How much charge puts LiH³⁺'s 2pπ level at −225/128?

An electron in ℝ³ has H = −½Δ − λ(3/r_A + 1/r_B) in atomic units, with A and B fixed 0.8 apart. 2pπ is the lowest level with axial angular momentum 1. We enclose the coupling λ at which its energy is −225/128.

Bounds are rounded outwards (lower ones down, upper ones up), and the denominator ⟨P·WP⟩ is rounded down. Gaps come from the printed bounds.

Put ξ = (r_A+r_B)/0.8, η = (r_B−r_A)/0.8 and ψ = (x+iy)e^(−0.75ξ)P(ξ,η), with AB along z. Times 2r_Ar_B, the equation becomes LP = λWP, with W = 3.2ξ + 1.6η ≥ 1.6 and
LP = −(ξ²−1)(P_ξξ − 1.5P_ξ) − 4ξ(P_ξ − 0.75P) − (1−η²)(P_ηη − 0.5625P) + 4ηP_η.
L is symmetric for the weight [(ξ²−1)(1−η²)]e^(−1.5ξ), under which ξ and η are independent, with ⟨ξ⟩ = 13/5, ⟨ξ²⟩ = 119/15, ⟨ξ³⟩ = 1277/45, ⟨ξ⁴⟩ = 5309/45, ⟨η²⟩ = 1/5, ⟨η⁴⟩ = 3/35, ⟨η⁶⟩ = 1/21 and ⟨η⁸⟩ = 1/33.

λ is the lowest eigenvalue of this problem, and Temple's bound needs a floor ρ under the second. The values of 1/λ are the eigenvalues of the attraction relative to −½Δ + 225/128. For one charge Z they are (8/15)Z times 1/2 (once), 1/3, 1/4, …, from hydrogen's levels at m = 1. By Weyl's inequality, the sum's second is at most A's second plus B's first. So 1/λ₂ ≤ (8/5)(1/3) + (8/15)(1/2), and ρ = 5/4 will do. Adding the two top ones already gives λ ≥ 15/16.

L acts as
L(1) = 0.5625 + 3ξ − 0.5625η²,
L(η) = 4.5625η + 3ξη − 0.5625η³,
L(η²) = −2 + 10.5625η² + 3ξη² − 0.5625η⁴,
L(ξ) = −1.5 − 3.4375ξ + 4.5ξ² − 0.5625ξη²,
so P = 37 + ξ + 15η + 4η² has LP = 11.3125 + 107.5625ξ + 68.4375η + 4.5ξ² + 45ξη + 21.4375η² + 11.4375ξη² − 8.4375η³ − 2.25η⁴ and WP = 118.4ξ + 59.2η + 3.2ξ² + 49.6ξη + 24η² + 12.8ξη² + 6.4η³.
Then ⟨P·LP⟩/⟨P·WP⟩ ≈ 14321.69/14675.09, the mean, is between 0.97591 and 0.97592, so λ ≤ 0.97592. The residual f = LP − 0.98WP is
11.3125 − 8.4695ξ + 10.4215η + 1.364ξ² − 3.608ξη − 2.0825η² − 1.1065ξη² − 14.7095η³ − 2.25η⁴.
Averaged over η, f² is about 120.90 − 191.62ξ + 107.39ξ² − 23.709ξ³ + 1.8605ξ⁴, and its exact coefficients give ⟨f²⟩ ≤ 21.4. The variance is at most ⟨f²/W⟩/⟨P·WP⟩, and W ≥ 1.6 puts that under 21.4/(1.6×14675.09) ≤ 0.000912. Temple's bound, mean − variance/(ρ − mean), is λ ≥ 0.97591 − 0.000912/(5/4 − 0.97592) ≥ 0.9725.

Goerisch's device recovers what W ≥ 1.6 wastes: for any polynomial w, ⟨f²/W⟩ ≤ 2⟨fw⟩ − ⟨Ww²⟩ + ⟨(f−Ww)²⟩/1.6. From 13.4 at w = 0, the best w of degrees (0,1) in ξ and η gives 8.11 (λ ≥ 0.97389), (1,2) gives 4.79 (λ ≥ 0.97471), (1,4) gives 3.85 (λ ≥ 0.97495), (2,6) gives 2.40 (λ ≥ 0.97531) and (4,8) gives 1.91 (λ ≥ 0.97543).

At w = 0, dropping any term but the 37 from 37 + ξ + 15η + 4η² leaves [0.838, 0.991] without 15η, [0.958, 0.977] without 4η² and [0.9694, 0.9762] without ξ.

Lehmann's method maximizes Temple's bound over all P of given degrees in ξ and η, still with ρ = 5/4. The small w has the same degrees as P, and the large w, which the gap refers to, one more in ξ and two more in η. Each row raises whichever degree turns out to help more.
degrees | λ ≥ (small w) | λ ≥ (large w) | λ ≤ | gap/λ | time
(0,0) | 0.836 | 0.949 | 0.992 | 4.4% | 3 ms
(0,1) | 0.9591 | 0.9714 | 0.9769 | 0.56% | 4 ms
(0,2) | 0.9717 | 0.9745 | 0.9762 | 0.17% | 8 ms
(1,2) | 0.97483 | 0.97543 | 0.97581 | 0.039% | 20 ms
(2,2) | 0.97527 | 0.97561 | 0.97578 | 0.017% | 30 ms
(2,3) | 0.975621 | 0.975698 | 0.975764 | 0.0068% | 50 ms
(3,3) | 0.975717 | 0.975740 | 0.975760 | 0.0020% | 0.1 s
(4,3) | 0.9757421 | 0.9757520 | 0.9757590 | 0.00072% | 0.1 s
(5,3) | 0.9757491 | 0.9757554 | 0.9757589 | 0.00036% | 0.2 s

By scaling, charges 3 and 1 at the distance 0.8λ have the energy (−225/128)/λ². By the virial theorem, distance times energy falls as they part, so LiH³⁺ at 0.8 has 2pπ below (−225/128)/0.975759 ≤ −1.801.